Pairing of 8 active neutrons in the orbits above ⁴⁰Ca: quasi-spin bounds

Above a frozen core, the model keeps five levels (f7/2, p3/2, p1/2, f5/2, g9/2) at ε = 0, 2.1, 4, 6.5, 8.5 MeV, with room for Ω = 4, 2, 1, 3, 5 time-reversed pairs. All 8 neutrons are paired (seniority 0). With p_j pairs in level j, and S₊ = Σ S_j₊ creating a pair in any state,
H = 4.2 p₂ + 8 p₃ + 13 p₄ + 17 p₅ − G S₊S₋, G = 3 MeV.
Bound the lowest energy E in this sector.

Bounds are rounded outwards (lower ones down, upper ones up), and the terms that go into them to the safe side. Gaps come from the printed numbers, unless stated otherwise.

The levels are quasi-spins 2, 1, 1/2, 3/2, 5/2, with S_j₊S_j₋ = p_j(Ω_j − p_j + 1). The Fermi sea p = (4, 0, 0, 0, 0) gives E ≤ 0 − 3·(4·1) = −12. The total quasi-spin is ≤ 15/2, so its Casimir gives S₊S₋ ≤ 4·12 = 48 and E ≥ 0 − 3·48 = −144. The state φ that attains 48 fills each level to 4/15, and has energy (4/15)·140.4 − 144 ≤ −106.5.

Cauchy–Schwarz. With weights w = 0.26, 0.17, 0.08, 0.2, 0.29 of sum 1, S₊S₋ ≤ Σ S_j₊S_j₋/w_j, so H ≥ Σ f_j(p_j) with convex f_j:
f₁ = −(3/0.26) p(5 − p), increments −46.2, −23.1, 0, 23.1
f₂ = 4.2 p − (3/0.17) p(3 − p), increments −31.1, 4.2
f₃ = 8 p − (3/0.08) p(2 − p), increments −29.5
f₄ = 13 p − (3/0.2) p(4 − p), increments −32.0, −2.0, 28.0
f₅ = 17 p − (3/0.29) p(6 − p), increments −34.7, −14.0, 6.7, 27.3, 48.0
The 4 smallest increments end at −31.1 (next: −29.5) and give p = (1, 1, 0, 1, 1), so E ≥ −46.16 − 31.1 + 0 − 32 − 34.73 ≥ −144.0.

Schur complement. The state φ draws 4 of 15 places without replacement, so its energy variance is (4·11/14)·[2051.28/15 − (140.4/15)²] ≤ 154.45. Orthogonal to φ the quasi-spin is ≤ 13/2, so S₊S₋ ≤ 3·11 and H ≥ 0 − 3·33 = −99. The lower root of (−106.56 − E)(−99 − E) = 154.45 gives E ≥ −115.8.

Two-level pieces. Write H as a sum of four pieces, each with one step of the spectrum and a share of G, so that E is at least the sum of their minima. With q pairs above level k, a piece is tridiagonal in q, for two quasi-spins that Perron–Frobenius makes maximal.
k | piece | quasi-spins | q | lowest ≥
1 | 4.2 q − 0.75 S₊S₋ | 2, 11/2 | 0 to 4 | −24.73
2 | 3.8 q − 0.72 S₊S₋ | 3, 9/2 | 0 to 4 | −26.48
3 | 5 q − 0.9 S₊S₋ | 7/2, 4 | 0 to 4 | −33.99
4 | 4 q − 0.63 S₊S₋ | 5, 5/2 | 0 to 4 | −25.99
Piece 1 has diagonal (−3, −8.55, −11.1, −10.65, −7.2) and off-diagonal −0.75·(√44, √120, √162, √128). Shifted by 24.73, its pivots are 21.7, 15.0, 9.14, 4.11, 0.023 > 0.
Piece 2 has diagonal (−8.64, −11.32, −11.12, −8.04, −2.08) and off-diagonal −0.72·(√108, √192, √210, 12). Shifted by 26.48, its pivots are 17.8, 12.0, 7.08, 3.06, 0.044 > 0.
Piece 3 has diagonal (−14.4, −15.7, −13.4, −7.5, 2) and off-diagonal −0.9·(√128, √210, √216, √140). Shifted by 33.99, its pivots are 19.6, 13.0, 7.50, 3.17, 0.23 > 0.
Summing all four, E ≥ −111.19.

Barta. No off-diagonal element of H is positive, so E is at least the least local energy Hψ/ψ of any ψ > 0. With the amplitude Π x_j^p_j on each placement of the 4 pairs, Hψ/ψ = Σ 2ε_j p_j − G[4 + (Σ p_j/x_j)(Σ (Ω_j − p_j) x_j)]. For x = 1, 0.896, 0.819, 0.739, 0.684, the five lowest of the 49 fillings p and the highest are
(1, 2, 1, 0, 0): 16.4 − 3·(4 + 4.4532·8.637) ≥ −110.99
(4, 0, 0, 0, 0): 0 − 3·(4 + 4·8.248) ≥ −110.98
(2, 2, 0, 0, 0): 8.4 − 3·(4 + 4.2322·8.456) ≥ −110.97
(0, 0, 1, 3, 0): 47 − 3·(4 + 5.2806·9.212) ≥ −110.94
(3, 1, 0, 0, 0): 4.2 − 3·(4 + 4.1161·8.352) ≥ −110.94
(2, 0, 0, 0, 2): 34 − 3·(4 + 4.924·8.88) ≥ −109.18
So E ≥ −110.99.

The projected BCS state (S₁₊ + 0.9 S₂₊ + 0.83 S₃₊ + 0.74 S₄₊ + 0.68 S₅₊)⁴|0⟩/4! has a squared norm of about 286, the t⁴ coefficient of (1 + t)⁴ (1 + 0.81 t)² (1 + 0.6889 t) (1 + 0.5476 t)³ (1 + 0.4624 t)⁵. It has ⟨p⟩ ≈ 1.44, 0.618, 0.273, 0.682, 0.986 and, from unrounded values, Σ 2ε_j⟨p_j⟩ ≤ 30.416 and ⟨S₊S₋⟩ ≥ 46.81696, so E ≤ 30.416 − 3·46.81696 ≤ −110.034. Barta's least and greatest local energies Hψ/ψ for a converged ψ > 0 (49 components, 10 ms) give −110.037 ≤ E ≤ −110.036, with ⟨p⟩ ≈ 1.44, 0.621, 0.271, 0.682, 0.990. That upper bound is a gain of 98.036 MeV on the sea, of which this projected state misses 0.0020%.

The column G = 3 gives the gap from each lower bound above to −110.036, as a share of that gain. The other two use their own gains, and retuned, unrounded bounds.
method | G = 0.75 | G = 3 | G = 12 | time
Casimir | 269% | 35% | 7.4% | <1 ms
Cauchy–Schwarz | 58% | 35% | 28% | 50 ms
Schur | 199% | 5.9% | 0.043% | <1 ms
two-level pieces | 34% | 1.2% | 0.059% | 50 ms
Barta | 25% | 0.97% | 0.046% | 30 ms